Making a bootstrap see the offset charge of a loop of three Josephson junctions

Superconducting islands 1 and 2 and the ground, 0, are joined by the junctions 1–0, 1–2 (flux phase π) and 2–0. A junction of the default area, 1, has capacitance C and Josephson energy 1, in units of e²/2C. A further capacitance C joins each of 1–0 and 2–0. H = 4(n − g)ᵀc⁻¹(n − g) + V, where c is the capacitance matrix in units of C, nⱼ = −i ∂/∂φⱼ counts Cooper pairs, with no cut-off, the offset charges are g = (0.5, 0.5), and
  V = −cos φ₁ − cos φ₂ + cos(φ₁ − φ₂).
Bound the ground energy E₀.

Bounds, including those on the charging energy, ε and the shift, are rounded outwards (lower ones down, upper ones up). Gaps and percentages come from the printed numbers.

Here c = [3, −1; −1, 3], so the charging energy at g = 0 is 1.5n₁² + n₁n₂ + 1.5n₂². With the offsets it is 1.5n₁² + n₁n₂ + 1.5n₂² − 2n₁ − 2n₂ + 1. With uⱼ = exp(iφⱼ), n − g has the same commutators as n, so squares alone can't prove more than the ground energy at g = 0. But charges are integers, which makes each of these products P nonnegative:
  n₁(n₁ − 1), n₂(n₂ − 1), (n₁ + n₂ − 1)(n₁ + n₂ − 2), (n₁ − n₂)(n₁ − n₂ − 1)

Subtracting
  0.7n₁(n₁ − 1) + 0.7n₂(n₂ − 1)
leaves the charging energy 0.8n₁² + n₁n₂ + 0.8n₂² − 1.3n₁ − 1.3n₂ + 1, which is at least 0.35 for all real n. Its offset can only raise the energy, so E₀ ≥ 0.35 + min ε, where ε is the local energy of any exp F under 0.8n₁² + n₁n₂ + 0.8n₂² + V. Take
  F = 0.6 cos φ₁ + 0.6 cos φ₂ − 0.65 cos(φ₁ − φ₂)
  ∂₁F = −0.6 sin φ₁ + 0.65 sin(φ₁ − φ₂)
  ∂₂F = −0.6 sin φ₂ − 0.65 sin(φ₁ − φ₂)
  ε = −0.41475 − 0.403 cos φ₁ − 0.403 cos φ₂ + 0.144 cos 2φ₁ + 0.18 cos(φ₁ + φ₂) + 0.43 cos(φ₁ − φ₂) + 0.144 cos 2φ₂ − 0.117 cos(2φ₁ − φ₂) − 0.117 cos(φ₁ − 2φ₂) + 0.12675 cos(2φ₁ − 2φ₂)
A sum of squares proves ε ≥ −0.84, so E₀ ≥ −0.49. On the charge states (−1, 1), (0, 1), (0, 2), (1, 0), (2, 0),
  H = [3, −0.5, 0, 0, 0; −0.5, 0.5, −0.5, 0.5, 0; 0, −0.5, 3, 0, 0; 0, 0.5, 0, 0.5, −0.5; 0, 0, 0, −0.5, 3],
and the vector (0.16, 1, 0.16, −0.92, −0.15) gives E₀ ≤ −0.121.

Level L imposes ⟨O†O⟩ ≥ 0 on products of up to L of V's exponentials, or up to L − 1 and one charge, and ⟨O†PO⟩ ≥ 0 on products of up to L − 1. The duals are checked exactly. The gap is the distance to the best upper bound, relative to the shift E₀(g) − E₀(0) ≈ 0.321.

L | free moments | lower bound without P | with P | gap | seconds
1 | 20 | −0.70 | −0.56 | 1.2 | 0.02
2 | 98 | −0.5150 | −0.2238 | 0.11 | 0.3
3 | 248 | −0.511 | −0.204 | 0.047 | 6

A trial state with all |nⱼ| ≤ 15 gives E₀ ≤ −0.189. At g = 0, the last bound without P and a similar trial state put E₀(0) in [−0.511, −0.510], so the shift lies in [0.306, 0.322]. At level 2 the heaviest term with P is about 0.70 O†PO, with P = n₁(n₁ − 1) and O ≈ 1 − 0.1u₁ + 0.1u₂ + 0.1u₂⁻¹ − 0.1u₁⁻¹ + 0.1u₁u₂⁻¹ + 0.1u₁⁻¹u₂, rounded to tenths and without any smaller terms.

kept at level 2 (selected cases) | lower bound | part of the full gain
no P | −0.5150 | 0%
only ⟨P⟩ ≥ 0 | −0.3812 | 45.9%
only single islands' P | −0.2238 | 100%
only P = n₁(n₁ − 1) | −0.3622 | 52.5%
only P = n₂(n₂ − 1) | −0.3622 | 52.5%
only P = (n₁ + n₂ − 1)(n₁ + n₂ − 2) | −0.5150 | 0%
everything | −0.2238 | 100%

The last optimum without P has ⟨n⟩ = g, and its least ⟨P⟩ is ⟨n₂(n₂ − 1)⟩ = −0.15, which no integer charge allows.

As the first offset varies, with the products P shifted to follow it:

g₁ | E₀, from level 2 and a trial state
0 | [−0.3350, −0.3252]
0.1 | [−0.329, −0.317]
0.2 | [−0.310, −0.294]
0.3 | [−0.280, −0.257]
0.4 | [−0.245, −0.214]